Bound states of a waveguide junction with three leads

· · · · · ↑ ·
· · A B C D E
← F G H I · ↓
· J · K L · ·

A to L are unit squares. Each arrow continues its row or column to infinity. With hard walls, bound the eigenvalues λₙ of −∇² below the continuum.

Bounds are rounded outwards (lower ones down, upper ones up). Gaps and binding energies come from the printed numbers.

The leads are 1 wide, so the continuum's edge is π² = 9.869604. Cutting off the leads and separating these pieces, with Neumann conditions on all sides that aren't entirely wall, can only lower any level that lies below the edge:

piece | size | hard on | levels/π²
AG, FJ | 1×2 | bottom, top | 0 + (1/2)² = 1/4; too high: 0 + 1 = 1
BCHIKL | 2×3 | bottom, top | 0 + (1/3)² = 1/9; (1/2)² + (1/3)² = 13/36; 0 + (2/3)² = 4/9; (1/2)² + (2/3)² = 25/36; too high: 0 + 1 = 1
D | 1×1 | bottom | 0 + (1/2)² = 1/4; too high: 1 + (1/2)² = 5/4
E | 1×1 | right, top | (1/2)² + (1/2)² = 1/2; too high: (1/2)² + (3/2)² = 5/2

With eight values below 1, at most eight levels lie there. Hard walls around BCHIKL (2×3, with 13/36 and 25/36) prove at least two.

Cut each lead off. A hard wall at the cut raises the levels. A Robin wall with the coefficient κ = √(t − ε), where t is that lead's threshold, can only lower any level that lies below the energy ε. With ε at the edge, finite elements (Lehmann–Goerisch from below, Ritz from above) bracket the count:

lead kept, in widths | Robin levels ≥ | hard levels ≤ | count | time
0 | 2.647, 5.364, 5.797, 6.769, 7.374, 9.742, 10.59 | 2.656, 5.421, 6.609, 9.154, 10.51 | 4 to 6 | 0.6 s
1/2 | 2.652, 5.402, 6.406, 7.482, 8.006, 9.914 | 2.653, 5.408, 6.487, 8.059, 8.581, 10.49 | 5 | 0.9 s
3/2 | 2.652, 5.405, 6.449, 7.712, 8.207, 9.895 | 2.653, 5.406, 6.452, 7.744, 8.249, 10.28 | 5 | 0.8 s

Putting ε at each level gives the lower bounds below, and trial tails that decay at the rate κ give the upper ones. Binding is the edge minus the upper bound.

n | κ | lower | upper | binding/edge | gap/binding
1 | 2.686 | 2.65244 | 2.65246 | 73.1% | 0.00028%
2 | 2.112 | 5.40514 | 5.40518 | 45.2% | 0.00090%
3 | 1.848 | 6.45059 | 6.45071 | 34.6% | 0.0035%
4 | 1.463 | 7.72795 | 7.72810 | 21.7% | 0.0070%
5 | 1.281 | 8.22734 | 8.22752 | 16.6% | 0.011%

So exactly five levels lie below the edge. The maps give the trial probabilities in percent (uncertified), with the sign of ψ, or ± where both signs matter.

n = 1, with under 1% in the leads:
 ·  5 17  8 <1 <1
<1  7 36 17  ·  ·
<1  ·  6  4  ·  ·

n = 2, with under 1% in the leads:
  · +17 +11  −1  <1  <1
 +2 +20 ±11 −16   ·   ·
 <1   ·  −9 −13   ·   ·

n = 3, with 2% in the leads:
  ·  −1 +10 +30 +11  +1
 −2  −6  ±9  ±8   ·   ·
 <1   · −12  −8   ·   ·

n = 4, with 14% in the leads:
  ·  ±1  −5  ±3 +33 +13
+17  +6  ±2  ±1   ·   ·
 +3   ·  +1  +1   ·   ·

n = 5, with 14% in the leads:
  ·  −2  ±2  +4 −10  −7
+40  ±4  ±3  +4   ·   ·
 +9   ·  −1  <1   ·   ·